Bounds on BeLiH⁶⁺ (line with spacings R and 2R, R = 1 bohr) carried over from other molecules

Two electrons move in the continuum around fixed nuclei: H, Be and Li lie on a line in that order, with spacings R and 2R, where R = 1. In atomic units Ĥ = h₁ + h₂ + 1/r₁₂, with h = −∇²/2 − 1/r_H − 4/r_Be − 3/r_Li. Energies omit the nuclear repulsion, 4/1 + 12/2 + 3/3 = 11. The point group is C∞v, of whose rotations about the z axis only multiples of 45° are used to sort the states. How well do certified results for other charges and sizes bound the energy E of its lowest singlet and triplet, with no new integral?

Bounds are rounded outwards (lower ones down, upper ones up), with L/κ and its weighted sum rounded down and the cost of missing charge up. Percentages come from the printed numbers.

Let another molecule have the certified lower bound L, and fit on some of these centres when enlarged κ times. Scaling gives κT − ΣZ/r + 1/r₁₂ ≥ L/κ with its charges Z, where T is the kinetic energy. From a library of solved molecules of comparable charge and size, a linear program picks some, with weights w that use no more repulsion than Ĥ has (Σw ≤ 1), and leave a share t = 1 − Σwκ ≥ 0 of T. If charges totalling z are missing once w is rounded down, they and tT are bounded like a hydrogenic atom, which costs z²/t for singlets and 5z²/(8t) for triplets. Then E is at least Σ wL/κ less that cost. Each row names a molecule, its charges and the centres that it is put on, and κ is the first two centres' distance here over that in the molecule (rounded up if irrational).

singlets of diatomics | L | κ | Z at H | Z at Be | Z at Li | L/κ | w
Li₂⁴⁺ (3, 3) on H, Be | −13.512 | 1/1.25 = 0.8 | 3 | 3 | 0 | −16.890 | 1/3
Li₂⁴⁺ (3, 3) on Be, Li | −10.670 | 2/3 = 2/3 | 0 | 3 | 3 | −16.005 | 1/3
C₂¹⁰⁺ (6, 6) on Be, Li | −44.857 | 2/1.25 = 1.6 | 0 | 6 | 6 | −28.036 | 0.25
C₂¹⁰⁺ (6, 6) on Be, Li | −43.354 | 2/1.5 = 4/3 | 0 | 6 | 6 | −32.516 | 1/12
weighted sum |  | 1 | 1 | 4 | 3 | −20.6837 | 1

No charge is missing, so E ≥ −20.6837.

singlets of up to three centres | L | κ | Z at H | Z at Be | Z at Li | L/κ | w
Li₂He⁶⁺ (2, 3, 3) on H, Be, Li | −14.513 | 1/1 = 1 | 2 | 3 | 3 | −14.513 | 0.25
BeHe₂⁶⁺ (2, 4, 2) on H, Be, Li | −19.751 | 1/1 = 1 | 2 | 4 | 2 | −19.751 | 0.25
BeLi⁵⁺ (4, 3) on Be, Li | −16.063 | 2/2.5 = 0.8 | 0 | 4 | 3 | −20.079 | 0.375
CB⁹⁺ (6, 5) on Be, Li | −40.480 | 2/1.25 = 1.6 | 0 | 6 | 5 | −25.300 | 0.125
weighted sum |  | 1 | 1 | 4 | 3 | −19.2582 | 1

No charge is missing, so E ≥ −19.2582. From above, the library's best singlet trial function for this shape, that of BeHeH⁵⁺ (1, 4, 2) on H, Be, Li, with κ = 1, has T ≤ 13.661, 1/r₁₂ ≤ 2.191 and Σ1/r ≥ 2.034 at H, 7.372 at Be and 0.995 at Li, so E ≤ 13.661 + (2.191 − 2.034 − 4·7.372 − 3·0.995) ≤ −18.655.

triplets of diatomics | L | κ | Z at H | Z at Be | Z at Li | L/κ | w
Li₂⁴⁺ (3, 3) on H, Be | −12.860 | 1/1.25 = 0.8 | 3 | 3 | 0 | −16.075 | 0.112
BeLi⁵⁺ (4, 3) on Be, Li | −14.909 | 2/2.5 = 0.8 | 0 | 4 | 3 | −18.637 | 0.586
Be₂⁶⁺ (4, 4) on H, Be | −22.842 | 1/1 = 1 | 4 | 4 | 0 | −22.842 | 0.052
B₂⁸⁺ (5, 5) on H, Li | −29.508 | 3/2 = 1.5 | 5 | 0 | 5 | −19.672 | 0.09
NB¹⁰⁺ (7, 5) on Be, Li | −45.865 | 2/1.25 = 1.6 | 0 | 7 | 5 | −28.666 | 0.157
weighted sum |  | 0.9966 | 0.994 | 3.987 | 2.993 | −20.1806 | 0.997

With z = 0.006 + 0.013 + 0.007 and t = 0.0034, E ≥ −20.1806 − 0.1243 = −20.3049.

triplets of up to three centres | L | κ | Z at H | Z at Be | Z at Li | L/κ | w
LiHeH⁴⁺ (1, 3, 2) on H, Be, Li | −9.195 | 1/1.25 = 0.8 | 1 | 3 | 2 | −11.494 | 0.125
BHeH⁶⁺ (1, 5, 2) on H, Be, Li | −19.089 | 1/1 = 1 | 1 | 5 | 2 | −19.089 | 0.125
Li₂He⁶⁺ (2, 3, 3) on H, Be, Li | −14.277 | 1/1 = 1 | 2 | 3 | 3 | −14.277 | 0.375
BeLi⁵⁺ (4, 3) on Be, Li | −14.909 | 2/2.5 = 0.8 | 0 | 4 | 3 | −18.637 | 0.25
NB¹⁰⁺ (7, 5) on Be, Li | −45.865 | 2/1.25 = 1.6 | 0 | 7 | 5 | −28.666 | 0.125
weighted sum |  | 1 | 1 | 4 | 3 | −17.4193 | 1

No charge is missing, so E ≥ −17.4193. From above, the library's best triplet trial function for this shape, that of LiHeH⁴⁺ (1, 3, 2) on H, Be, Li, with κ = 0.8, has T ≤ 6.466, 1/r₁₂ ≤ 0.417 and Σ1/r ≥ 1.104 at H, 3.416 at Be and 2.360 at Li, so E ≤ 6.466/0.8² + (0.417 − 1.104 − 4·3.416 − 3·2.360)/0.8 ≤ −16.685.

Solving this system directly shows the losses. In brackets is each bound's distance from the direct upper bound, relative to the ionization energy (the ion's ground energy, from a separate trial function, less this level's upper bound: −10.502 + 18.661 = 8.159 for ¹Σ⁺, −10.502 + 16.858 = 6.356 for ³Σ⁺):

spin | direct enclosure | direct, without electron repulsion | carried lower bounds | carried upper bound
singlet | [−18.6618318, −18.6618064] | −21.008 (29%) | −20.6837 (25%), −19.2582 (7.3%) | −18.655 (0.083%)
triplet | [−16.8581821, −16.8581547] | −17.378 (8.2%) | −20.3049 (54%), −17.4193 (8.8%) | −16.685 (2.7%)

The carried bounds alone put the triplet at least 1.2357 above the singlet.